The best order of 9 unequal ions in a linear harmonic trap

9 classical particles move on the x axis: 3 of kind A (charge q = 1, trap energy 0.5x²), 5 of kind B (charge q = 6, trap energy 0.5x²) and 1 of kind C (charge q = 9, trap energy 0.5x²). A pair at distance r adds qq′/r. Find the order in the ground state, and enclose its energy E₀.

Bounds, including the cost of other orders, are rounded outwards (lower ones down, upper ones up), and the closest rival's energy down and its slack up. Percentages come from the printed bounds.

Clusters first. Write each trap energy as kx²/2. The k total 9, so Lagrange's identity bounds the trap energy below by Σ_pairs kk′r²/18, and each pair can be minimized alone.
pair | number | energy | best r | minimum
AA | 3 | (1/18)r² + 1/r | 2.08 | 0.7211
AB | 15 | (1/18)r² + 6/r | 3.78 | 2.3811
AC | 3 | (1/18)r² + 9/r | 4.327 | 3.1201
BB | 10 | (1/18)r² + 36/r | 6.868 | 7.8622
BC | 5 | (1/18)r² + 54/r | 7.862 | 10.3024
So E₀ ≥ 177.37. The sum of a triple's three such pair energies has the minimum (certified as below) AAA 2.4137 (×1), AAB 5.7384 (×15), AAC 7.2170 (×3), BAB 12.6515 (×30), BAC 15.8070 (×15), BBB 26.3162 (×10), BBC 31.2127 (×10). Each pair lies in 7 triples, and dividing the total by 7 gives E₀ ≥ 186.01. The 126 clusters of 4, divided by 21, give 198.40. The 126 clusters of 5, divided by 35, give 208.98.

In a fixed order each pair energy is convex in x′ − x, so it lies above its tangent at trial positions, a constant force qq′/r². The particles then decouple. With G the net force on one from the others, minimizing kx²/2 − Gx gives E ≥ E_trial − Σ (kx − G)²/(2k) for that whole order. Take BBBAAABBC at −7.2, −4.4, −2, −0.7, −0.1, 0.5, 1.9, 4.3, 7.7. For each later particle, a row gives the distance, the pair energy and the force on that particle.
B₁ | 2.8, 12.8571, 4.592 | 5.2, 6.9231, 1.331 | 6.5, 0.9231, 0.142 | 7.1, 0.8451, 0.119 | 7.7, 0.7792, 0.101 | 9.1, 3.956, 0.435 | 11.5, 3.1304, 0.272 | 14.9, 3.6242, 0.243
B₂ | 2.4, 15, 6.25 | 3.7, 1.6216, 0.438 | 4.3, 1.3953, 0.324 | 4.9, 1.2245, 0.25 | 6.3, 5.7143, 0.907 | 8.7, 4.1379, 0.476 | 12.1, 4.4628, 0.369
B₃ | 1.3, 4.6154, 3.55 | 1.9, 3.1579, 1.662 | 2.5, 2.4, 0.96 | 3.9, 9.2308, 2.367 | 6.3, 5.7143, 0.907 | 9.7, 5.567, 0.574
A₄ | 0.6, 1.6667, 2.778 | 1.2, 0.8333, 0.694 | 2.6, 2.3077, 0.888 | 5, 1.2, 0.24 | 8.4, 1.0714, 0.128
A₅ | 0.6, 1.6667, 2.778 | 2, 3, 1.5 | 4.4, 1.3636, 0.31 | 7.8, 1.1538, 0.148
A₆ | 1.4, 4.2857, 3.061 | 3.8, 1.5789, 0.416 | 7.2, 1.25, 0.174
B₇ | 2.4, 15, 6.25 | 5.8, 9.3103, 1.605
B₈ | 3.4, 15.8824, 4.671
particle | G | kx | slack
B₁ | −7.235 | −7.2 | 0.00061
B₂ | −4.422 | −4.4 | 0.00024
B₃ | −2.439 | −2 | 0.096
A₄ | −0.598 | −0.7 | 0.0052
A₅ | 0.147 | −0.1 | 0.031
A₆ | 1.132 | 0.5 | 0.20
B₇ | 1.303 | 1.9 | 0.18
B₈ | 4.2 | 4.3 | 0.0050
C₉ | 7.912 | 7.7 | 0.022
The rows' pair energies sum to 33.0382 + 33.5564 + 30.6854 + 7.0791 + 7.1841 + 7.1146 + 24.3103 + 15.8824, and the trap adds 78.6700. The minimum for BBBAAABBC is therefore in [236.98, 237.53].

trial for BBBAAABBC | lower | upper | gap/E₀
equal spacing 1.9 from −7.6, matched to the equilibrium | −58 | 277 | 141%
equilibrium rounded to 0.1 | 236.98 | 237.53 | 0.23%
equilibrium rounded to 0.01 | 237.472 | 237.483 | 0.0046%
equilibrium rounded to 0.001 | 237.482007 | 237.482105 | 4.1×10⁻⁵%
Measured from the final upper bound, the cluster bounds leave 25%, 22%, 16% and 12%.

The closest rival, BBBAABABC, taken at −7.34, −4.55, −2.17, −0.8, −0.16, 1.1, 2.33, 4.05, 7.54, has the unbalanced forces 0.021, −0.029, 0.024, −0.026, 0.083, −0.063, 0.027, −0.03, −0.006, so it can't go below its energy less its slack, 239.532 − 0.008 = 239.524. Certifying all 252 orders (up to reflection) at their equilibria, in interval arithmetic, took 0.4 s. The table has the lowest 14 and the highest two.
rank | order | spacings | E, at least
1 | BBBAAABBC | 2.80, 2.40, 1.34, 0.62, 0.61, 1.33, 2.41, 3.45 | 237.482099
2 | BBBAABABC | 2.79, 2.38, 1.37, 0.64, 1.25, 1.23, 1.72, 3.49 | 239.53
3 | BBABAABBC | 2.84, 1.71, 1.22, 1.26, 0.64, 1.35, 2.40, 3.43 | 239.83
4 | BBBABAABC | 2.77, 2.37, 1.43, 1.27, 1.16, 0.66, 1.66, 3.52 | 240.74
5 | BBBBAAABC | 2.75, 2.35, 2.16, 1.17, 0.60, 0.64, 1.64, 3.54 | 241.27
6 | BBAABABBC | 2.87, 1.66, 0.65, 1.15, 1.28, 1.41, 2.39, 3.41 | 241.34
7 | BBAAABBBC | 2.89, 1.64, 0.63, 0.59, 1.15, 2.16, 2.37, 3.39 | 242.15
8 | BBABABABC | 2.82, 1.71, 1.21, 1.32, 1.31, 1.22, 1.71, 3.48 | 242.23
9 | BBBAAABCB | 2.80, 2.39, 1.35, 0.62, 0.61, 1.32, 2.82, 3.10 | 243.93
10 | BBABBAABC | 2.81, 1.70, 1.19, 2.07, 1.15, 0.65, 1.66, 3.50 | 243.95
11 | BBAABBABC | 2.85, 1.66, 0.65, 1.13, 2.07, 1.20, 1.71, 3.46 | 244.24
12 | BBBAABACB | 2.78, 2.38, 1.37, 0.64, 1.25, 1.25, 2.10, 3.14 | 245.82
13 | BBBAABBAC | 2.77, 2.37, 1.37, 0.64, 1.24, 2.15, 1.16, 2.92 | 245.92
14 | BBABAABCB | 2.84, 1.71, 1.21, 1.27, 0.64, 1.35, 2.81, 3.08 | 246.38
251 | AABBBCBBA | 0.61, 0.93, 1.95, 2.00, 2.34, 2.36, 2.12, 0.99 | 308.62
252 | AABBCBBBA | 0.61, 0.93, 1.96, 2.29, 2.33, 2.06, 2.12, 1.00 | 309.12
The first equilibrium's energy is at most 237.482100. So 237.482099 ≤ E₀ ≤ 237.482100, and the ground state is BBBAAABBC. Any inequivalent order costs at least 2.0 more, about 0.84% of E₀.